Two coupled potential curves

(a) A particle on the line with two internal states has H = −d²/dx² + [[V₁, C], [C, V₂]] (ħ²/2m = 1), with V₁ = x², V₂ = x² − 4x + 1 and C = 2. Enclose its lowest energy E₀.
(b) As in (a), with V₂ = x² − 4x + 2.
(c) As in (a), with V₂ = x² − 4x + 4.

Bounds are rounded outwards (lower ones down, upper ones up). Gaps and percentages come from the rounded numbers as printed.

(a) Each channel obeys −d²/dx² ≥ W′ − W² with a W of its own. So with Uᵢ = Vᵢ + Wᵢ′ − Wᵢ², H ≥ E if U₁ > E and (U₁ − E)(U₂ − E) ≥ C² everywhere.

The uncoupled oscillators' W₁ = x and W₂ = x − 2 give the constants 1 and −2, so E₀ ≥ −1/2 − √((3/2)² + 4) = −3.

Take W₁ = W₂ = 2x/3 − 7/6, and E = −35/12. Then
  U₁ − E = 5x²/9 + 14x/9 + 20/9 = (5/9)(x + 7/5)² + 17/15
  U₂ − E = 5x²/9 − 22x/9 + 29/9
  (U₁ − E)(U₂ − E) − C² = 25x⁴/81 − 40x³/81 − 7x²/9 − 34x/81 + 256/81 = (x − 2)²[(25/81)(x + 6/5)² + 367/1296] + (289/1296)(x − 18/17)²
so E₀ ≥ −35/12 > −2.917.

Take W₁ = 11x/16 − 3/4 and W₂ = 15x/16 − 7/4, and E = −8/3. Then
  U₁ − E = 135x²/256 + 33x/32 + 67/24 = (135/256)(x + 44/45)² + 183/80
  U₂ − E = 31x²/256 − 23x/32 + 37/24
  (U₁ − E)(U₂ − E) − C² = 4185x⁴/65536 − 1041x³/4096 + 1259x²/3072 − 5x/12 + 175/576 = (4185/65536)x²(x − 2776/1395)² + (1/7)(x − 35/24)² + 979x²/69440
so E₀ ≥ −8/3 > −2.667.

Upper bound. Put exp(−a(x − bᵢ)²/2) in channel i, with overlap exp(−a(b₁ − b₂)²/4). For a = 9/10, b₁ = 13/10 and b₂ = 9/5, the channels' energies are 9/20 + 5/9 + 169/100 = 1213/450 and 9/20 + 5/9 − 74/25 = −1759/900, and their coupling is 2e^(−9/160). So E₀ ≤ 667/1800 − √((93/40)² + 4e^(−9/80)) < −2.626.

So −2.667 ≤ E₀ ≤ −2.626, a gap of 4.5% of the height above the lower adiabatic curve's minimum (0.921). Numerically (uncertified) E₀ ≈ −2.6305. On the same scale the lower bounds −3.000, −2.917 and −2.667 miss it by 40%, 31% and 4.0%, and the upper by 0.49%.

(b) The uncoupled oscillators' W₁ = x and W₂ = x − 2 give the constants 1 and −1, so E₀ ≥ −√(1² + 4) = −√5 > −2.237.

Take W₁ = W₂ = 5x/8 − 1, and E = −17/8. Then
  U₁ − E = 39x²/64 + 5x/4 + 7/4 = (39/64)(x + 40/39)² + 173/156
  U₂ − E = 39x²/64 − 11x/4 + 15/4
  (U₁ − E)(U₂ − E) − C² = 1521x⁴/4096 − 117x³/128 − 11x²/128 − x/8 + 41/16 = (x − 2)²[(1521/4096)(x + 10/13)² + 3579/8704] + (361/4352)(x + 13/19)²
so E₀ ≥ −17/8 = −2.125.

For a = 1, b₁ = 5/4 and b₂ = 7/4, the channels' energies are 1/2 + 1/2 + 25/16 = 41/16 and 1/2 + 1/2 − 31/16 = −15/16, and their coupling is 2e^(−1/16). So E₀ ≤ 13/16 − √((7/4)² + 4e^(−1/8)) < −1.755.

So −2.125 ≤ E₀ ≤ −1.755, a gap of 42% of the height above the lower adiabatic curve's minimum (0.873). Numerically (uncertified) E₀ ≈ −1.7673. On the same scale the lower bounds −2.237 and −2.125 miss it by 54% and 41%, and the upper by 1.4%.

(c) The uncoupled oscillators' W₁ = x and W₂ = x − 2 give the constants 1 and 1, so E₀ ≥ 1 − √4 = −1.

Take W₁ = W₂ = x/2 − 1/2, and E = −5/8. Then
  U₁ − E = 3x²/4 + x/2 + 7/8 = (3/4)(x + 1/3)² + 19/24
  U₂ − E = 3x²/4 − 7x/2 + 39/8
  (U₁ − E)(U₂ − E) − C² = 9x⁴/16 − 9x³/4 + 41x²/16 − 5x/8 + 17/64 = (9/16)(x² − 2x + 1/4)² + (1/32)(x − 1)² + 51/256
so E₀ ≥ −5/8 = −0.625.

Take W₁ = 3x/4 − 1/3 and W₂ = 3x/4 − 7/6, and E = −7/16. Then
  U₁ − E = 7x²/16 + x/2 + 155/144 = (7/16)(x + 4/7)² + 941/1008
  U₂ − E = 7x²/16 − 9x/4 + 551/144
  (U₁ − E)(U₂ − E) − C² = 49x⁴/256 − 49x³/64 + 1175x²/1152 − 293x/576 + 2461/20736 = (x − 1/3)²[(49/256)(x − 5/3)² + 31/1512] + (4/189)(x − 79/48)²
so E₀ ≥ −7/16 = −0.4375.

For a = 4/5, b₁ = 3/5 and b₂ = 7/5, the channels' energies are 2/5 + 5/8 + 9/25 = 277/200 and 2/5 + 5/8 + 9/25 = 277/200, and their coupling is 2e^(−16/125). So E₀ ≤ 277/200 − √(4e^(−32/125)) < −0.3747.

So −0.4375 ≤ E₀ ≤ −0.3747, a gap of 10% of the height above the lower adiabatic curve's minimum (0.623). Numerically (uncertified) E₀ ≈ −0.37696. On the same scale the lower bounds −1.0000, −0.6250 and −0.4375 miss it by 100%, 40% and 9.7%, and the upper by 0.36%.